Effective mass along ∇z from the ground state's density, in a tetragonal lattice with space group P4mm

In the infinite continuum, H = −∇² + (∇²√ρ)/√ρ has ground state √ρ, where

ρ = 1 − 0.4 C₁ − 0.15 C₂ − 0.25 C₃
C₁ = cos z
C₂ = sin z
C₃ = cos x cos z + cos y cos z

The coordinates are the phases of the reciprocal basis vectors, in which ∇² = ∂x² + ∂y² + 0.75∂z². For small k along ∇z the lowest band is φ|k|². Bound φ = m/m*, which is also a mean-field condensate's superfluid fraction at this density.

Bounds are rounded outwards (lower ones down, upper ones up). Percentages come from the printed numbers.

For periodic u, the state √ρ exp(iκ(z + u)) has energy κ²J, where J = ⟨ρ|∇(z + u)|²⟩ is a mean over the cell. The best u is exact to order κ², so φ = min J/0.75. Subdividing the cell proves 0.08 ≤ ρ ≤ 1.92, so φ ≥ 0.08. By Cauchy–Schwarz, any conserved current also gives a lower bound. A uniform one gives φ ≥ 1/⟨1/ρ⟩ ≥ 0.82, and straight streamlines (Leggett) the mean of each line's harmonic mean, φ ≥ 0.85. At fixed z, ρ averages to 1 − 0.4 cos z − 0.15 sin z, so the best u(z) gives the harmonic mean of that, φ ≤ 0.91.

Any u has a residual r = ∇·ρ∇(z + u), and correcting it would lower J by exactly ⟨r (−∇·ρ∇)⁻¹ r⟩. Replacing ρ there by its extremes puts the minimum between J − R/0.08 and J − R/1.92, where R = ⟨r (−∇²)⁻¹ r⟩. These ten waves are needed, with −∇²f = tf:

wave | t | mean square
f₁ = cos z | 0.75 | 1/2
f₂ = sin z | 0.75 | 1/2
f₃ = cos x sin z + cos y sin z | 1.75 | 1/2
f₄ = cos x + cos y | 1 | 1
f₅ = cos 2z | 3 | 1/2
f₆ = sin 2z | 3 | 1/2
f₇ = cos x cos 2z + cos y cos 2z | 4 | 1/2
f₈ = cos x sin 2z + cos y sin 2z | 4 | 1/2
f₉ = cos x cos y sin 2z | 5 | 1/8
f₁₀ = cos 2x sin 2z + cos 2y sin 2z | 7 | 1/2

∇z·∇C₁ = −0.75 f₂, ∇z·∇C₂ = 0.75 f₁ and ∇z·∇C₃ = −0.75 f₃. So u = 0 has r = −0.1125 f₁ + 0.3 f₂ + 0.1875 f₃ and R = 0.1125²×(1/2)/0.75 + 0.3²×(1/2)/0.75 + 0.1875²×(1/2)/1.75 ≈ 0.07848, giving −0.31 ≤ φ ≤ 0.95, which gains nothing from below. Next vary u in f₁, f₂ and f₃.

−∇·(C₁∇f₁) = (3/4) f₅
−∇·(C₂∇f₁) = (3/4) f₆
−∇·(C₃∇f₁) = (3/4) f₇
−∇·(C₁∇f₂) = (3/4) f₆
−∇·(C₂∇f₂) = −(3/4) f₅
−∇·(C₃∇f₂) = (3/4) f₈
−∇·(C₁∇f₃) = (5/4) f₈
−∇·(C₂∇f₃) = (1/2) f₄ − (5/4) f₇
−∇·(C₃∇f₃) = (3/4) f₆ + (5/2) f₉ + (7/8) f₁₀

With coefficients c₁, c₂ and c₃, J = 0.75 + 0.1125 c₁ − 0.3 c₂ − 0.1875 c₃ + 0.375 c₁² + 0.375 c₂² + 0.875 c₃². Near its minimum, u = −0.15 f₁ + 0.4 f₂ + 0.11 f₃ has J ≈ 0.672 and
r = −0.005 f₃ + 0.00825 f₄ − 0.09 f₅ + 0.12375 f₆ − 0.04875 f₇ + 0.13 f₈ + 0.06875 f₉ + 0.0240625 f₁₀.
Then R ≈ 0.00655 (its largest parts being 39% from f₆, 32% from f₈ and 21% from f₅), so 0.78 ≤ φ ≤ 0.90. The best u has the symmetry of ∇z·∇ρ, and all such waves up to a cutoff give:

symmetrized waves in u | J/0.75 ≤ | φ ≥ | φ ≤ | width/(1 − φ) | time
5 with t ≤ 1.75 | 0.90 | 0.78 | 0.90 | 103% | 0.9 ms
13 with t ≤ 4 | 0.887 | 0.868 | 0.886 | 15% | 9 ms
33 with t ≤ 8.75 | 0.8844 | 0.8805 | 0.8842 | 3.2% | 1 ms
74 with t ≤ 17 | 0.88389 | 0.88298 | 0.88385 | 0.75% | 10 ms
169 with t ≤ 32 | 0.883764 | 0.883672 | 0.883760 | 0.076% | 13 ms
377 with t ≤ 59.75 | 0.8837495 | 0.8837393 | 0.8837491 | 0.0084% | 35 ms
801 with t ≤ 102 | 0.88374782 | 0.88374727 | 0.88374780 | 0.00046% | 0.1 s

So 1.13154454 ≤ m*/m ≤ 1.13154523. Second order in ρ − 1 gives 1 − 0.07848/0.75, which is provably too high, by about 10% of 1 − φ. Along ∇x, φ lies in [0.989, 0.990], so that direction is lighter.

Changing the modulation gives:

ρ | second order | certified φ
1 − 0.2 C₁ − 0.075 C₂ − 0.125 C₃ | 0.974 | [0.973, 0.974]
1 − 0.15 C₂ − 0.25 C₃ | 0.975 | [0.974, 0.975]
1 − 0.4 C₁ − 0.25 C₃ | 0.907 | [0.896, 0.897]
1 − 0.4 C₁ − 0.15 C₂ | 0.909 | [0.904, 0.905]